Where Temple's bound loses for ¹A₁, ³A₁ and ³B₂ in LiHeH₂⁵⁺ (triangle with a long tail, R = 1.25 bohr)

Two electrons move in the continuum around fixed nuclei: H(1), H(2) and Li form an equilateral triangle of side R, and He is a distance 2R beyond Li, on the line from the triangle's centre, where R = 1.25. In atomic units Ĥ = h₁ + h₂ + 1/r₁₂, with h = −∇²/2 − 1/r_H(1) − 1/r_H(2) − 3/r_Li − 2/r_He. Energies omit the nuclear repulsion, 1/1.25 + 2·3/1.25 + 6/2.5 + 2·2/3.637 ≈ 9.100. The point group is C2v, with H(1) at (0, 0.63, −1.49), H(2) at (0, −0.63, −1.49), Li at (0, 0, −0.40) and He at (0, 0, 2.10). In each of the sectors ¹A₁ (totally symmetric), ³A₁ and ³B₂ (transforming like y), the levels are E₀ ≤ E₁ ≤ …, with each multiplet counted once. How is a trial function's residual spread over kinetic energy, and what does weighting it gain?

Bounds are rounded outwards (lower ones and ρ down, upper ones up), and gaps and percentages come from the printed numbers. Gaps, w and w·m are rounded up, and shares of ‖r‖² down.

Certified lower bounds on the levels of h include −6.924 (1a₁), −3.888 (2a₁), −3.744 (3a₁), −3.306 (1b₂), −2.840 (4a₁), −2.312 (2b₂) and −1.843 (3b₂). Their sums bound the levels of Ĥ, as the repulsion is positive. Bazley's projection, 1/r₁₂ ≥ (Q r₁₂ Q)⁻¹ with Q spanned by the pairs of 34 orbitals, restores part of it:

sector | some low configurations without repulsion | Bazley's E₀ ≥ | Bazley's E₁ ≥
¹A₁ | (1a₁)² −13.848, 1a₁ 2a₁ −10.812, 1a₁ 3a₁ −10.668 | −12.267 | −10.316
³A₁ | 1a₁ 2a₁ −10.812, 1a₁ 3a₁ −10.668, 1a₁ 4a₁ −9.764 | −10.324 | −9.967
³B₂ | 1a₁ 1b₂ −10.230, 1a₁ 2b₂ −9.236, 1a₁ 3b₂ −8.767 | −9.476 | −8.731

For a normalized ψ of K symmetrized correlated Gaussians, λ = ⟨Ĥ⟩ is an upper bound and r = (Ĥ − λ)ψ is the residual. If λ < ρ ≤ E₁, then (Ĥ − E₀)(Ĥ − ρ) ≥ 0, which gives Temple's E₀ ≥ λ − ‖r‖²/(ρ − λ). Even with half its kinetic energy, h is certified to stay above −13.1. So with T the electrons' kinetic energy and any s > 0, Ĥ + c ≥ (T + s)/2 for c = 26.2 + s/2. Dividing the product by Ĥ + c discounts the residual's short wavelengths, and gives the weighted bound E₀ ≥ λ − μ(ρ + c)/(ρ − λ) for a certified μ ≥ 2⟨r|(T + s)⁻¹|r⟩. Both norms are rounded up far enough to cover the rounding of λ.

Both norms come from m(t) = ⟨r|exp(−tT)|r⟩, in which kinetic energies above about 1/t are damped: ‖r‖² = m(0), and μ must be at least 2∫exp(−st)m(t)dt over t > 0. That integrand is convex, so trapezoids overestimate it, and any μ ≥ Σ w·m will do. The weight w is exp(−st) times the lengths of the intervals beside t, with 2/s for the unbounded one. Each sector's first table has m for several bases, and that sum for the largest, all rounded up. Its second compares some smaller bases' gaps with their error, estimated by the height δ of their λ above the best one.

¹A₁ has ρ = −10.316, s = 5 and c = 28.7:

t | m, K = 16 | m, K = 64 | m, K = 256 | w | w·m
0 | 7.69 | 1.09 | 0.280 | 2.00×10⁻⁷ | 5.60×10⁻⁸
2×10⁻⁷ | not computed | not computed | 0.0304 | 1.00×10⁻⁶ | 3.04×10⁻⁸
1×10⁻⁶ | not computed | not computed | 0.00546 | 4.80×10⁻⁶ | 2.63×10⁻⁸
5×10⁻⁶ | not computed | 0.152 | 0.00134 | 1.90×10⁻⁵ | 2.55×10⁻⁸
2×10⁻⁵ | not computed | 0.0796 | 0.000566 | 9.50×10⁻⁵ | 5.38×10⁻⁸
0.0001 | 1.51 | 0.0302 | 0.000213 | 0.000480 | 1.03×10⁻⁷
0.0005 | 0.466 | 0.00848 | 7.53×10⁻⁵ | 0.00190 | 1.44×10⁻⁷
0.002 | 0.170 | 0.00263 | 2.76×10⁻⁵ | 0.00941 | 2.60×10⁻⁷
0.01 | 0.0378 | 0.000633 | 7.25×10⁻⁶ | 0.0457 | 3.32×10⁻⁷
0.05 | 0.00691 | 0.000122 | 1.17×10⁻⁶ | 0.148 | 1.74×10⁻⁷
0.2 | 0.00106 | 1.70×10⁻⁵ | 1.24×10⁻⁷ | 0.203 | 2.52×10⁻⁸

The sum is at most 1.24×10⁻⁶. With μ = 1.24×10⁻⁶ and λ = −12.1313314 the gap is 1.24×10⁻⁶·18.384/1.8153314 ≤ 0.0000126, against Temple's 0.280/1.8153314 ≤ 0.155. So E₀ ∈ [−12.1313440, −12.1313314].

K | λ | δ | ‖r‖² | μ | Temple gap/δ | weighted gap/δ
1 | −11.339 | 0.792 | 40.3 | 1.36 | 50 | 31
2 | −11.920 | 0.211 | 35.8 | 0.412 | 106 | 22
4 | −12.061 | 0.0703 | 23.0 | 0.130 | 187 | 19
8 | −12.115 | 0.0163 | 12.9 | 0.0328 | 440 | 21
16 | −12.1284 | 0.00293 | 7.69 | 0.00697 | 1448 | 24

³A₁ has ρ = −9.967, s = 5 and c = 28.7:

t | m, K = 16 | m, K = 64 | m, K = 256 | w | w·m
0 | 8.85 | 1.61 | 0.276 | 1.00×10⁻⁶ | 2.76×10⁻⁷
1×10⁻⁶ | not computed | not computed | 0.0204 | 5.00×10⁻⁶ | 1.02×10⁻⁷
5×10⁻⁶ | not computed | not computed | 0.00590 | 1.90×10⁻⁵ | 1.13×10⁻⁷
2×10⁻⁵ | not computed | 0.259 | 0.00230 | 9.50×10⁻⁵ | 2.19×10⁻⁷
0.0001 | 3.50 | 0.0943 | 0.000764 | 0.000480 | 3.67×10⁻⁷
0.0005 | 1.26 | 0.0284 | 0.000257 | 0.00190 | 4.89×10⁻⁷
0.002 | 0.455 | 0.00958 | 0.000107 | 0.00941 | 1.01×10⁻⁶
0.01 | 0.119 | 0.00267 | 3.27×10⁻⁵ | 0.0457 | 1.50×10⁻⁶
0.05 | 0.0234 | 0.000552 | 6.04×10⁻⁶ | 0.148 | 8.94×10⁻⁷
0.2 | 0.00361 | 8.70×10⁻⁵ | 7.87×10⁻⁷ | 0.203 | 1.60×10⁻⁷

The sum is at most 5.13×10⁻⁶. With μ = 5.13×10⁻⁶ and λ = −10.315289 the gap is 5.13×10⁻⁶·18.733/0.348289 ≤ 0.000276, against Temple's 0.276/0.348289 ≤ 0.793. So E₀ ∈ [−10.315565, −10.315289].

K | λ | δ | ‖r‖² | μ | Temple gap/δ | weighted gap/δ
4 | −10.184 | 0.131 | 20.8 | 0.200 | 732 | 132
8 | −10.277 | 0.0383 | 13.4 | 0.0558 | 1129 | 88
16 | −10.305 | 0.0103 | 8.85 | 0.0189 | 2542 | 102

³B₂ has ρ = −8.731, s = 5 and c = 28.7:

t | m, K = 16 | m, K = 64 | m, K = 256 | w | w·m
0 | 6.06 | 1.32 | 0.288 | 5.00×10⁻⁶ | 1.44×10⁻⁶
5×10⁻⁶ | not computed | not computed | 0.00888 | 2.00×10⁻⁵ | 1.78×10⁻⁷
2×10⁻⁵ | not computed | 0.130 | 0.00335 | 9.50×10⁻⁵ | 3.19×10⁻⁷
0.0001 | 1.80 | 0.0519 | 0.00138 | 0.000480 | 6.63×10⁻⁷
0.0005 | 0.625 | 0.0184 | 0.000539 | 0.00190 | 1.03×10⁻⁶
0.002 | 0.290 | 0.00719 | 0.000229 | 0.00941 | 2.16×10⁻⁶
0.01 | 0.0888 | 0.00238 | 7.55×10⁻⁵ | 0.0457 | 3.46×10⁻⁶
0.05 | 0.0213 | 0.000643 | 1.58×10⁻⁵ | 0.148 | 2.34×10⁻⁶
0.2 | 0.00368 | 9.02×10⁻⁵ | 1.98×10⁻⁶ | 0.203 | 4.02×10⁻⁷

The sum is at most 1.20×10⁻⁵. With μ = 1.20×10⁻⁵ and λ = −9.458956 the gap is 1.20×10⁻⁵·19.969/0.727956 ≤ 0.000330, against Temple's 0.288/0.727956 ≤ 0.396. So E₀ ∈ [−9.459286, −9.458956].

K | λ | δ | ‖r‖² | μ | Temple gap/δ | weighted gap/δ
2 | −9.227 | 0.232 | 22.6 | 0.348 | 196 | 60
4 | −9.371 | 0.0880 | 15.9 | 0.122 | 282 | 43
8 | −9.432 | 0.0270 | 10.7 | 0.0449 | 565 | 47
32 | −9.4577 | 0.00126 | 2.85 | 0.00266 | 3113 | 58

At most 2.72 m(t) of ‖r‖² can lie at kinetic energies T < 1/t, so the rest lies higher. That share is shown for the largest basis, using a lower bound on its ‖r‖². The table also gives the factors by which the error and the two norms fall as K grows, and the enclosure's width relative to the ionization energy (the ion's ground energy, from a separate trial function, less this level's upper bound: −6.919 + 12.131 = 5.212 for ¹A₁, −6.919 + 10.315 = 3.396 for ³A₁, −6.919 + 9.458 = 2.539 for ³B₂).

sector | share of ‖r‖² | K | δ falls by | μ by | ‖r‖² by | width | seconds for the largest basis
¹A₁ | 1 − 2.72·0.0304/0.278 ≥ 70% at T > 5000000 | 4 → 16 | 24 | 19 | 3.0 | 0.00024% | 91
³A₁ | 1 − 2.72·0.0204/0.274 ≥ 79% at T > 1000000 | 4 → 16 | 13 | 11 | 2.4 | 0.0081% | 88
³B₂ | 1 − 2.72·0.00888/0.286 ≥ 91% at T > 200000 | 4 → 32 | 70 | 46 | 5.6 | 0.013% | 92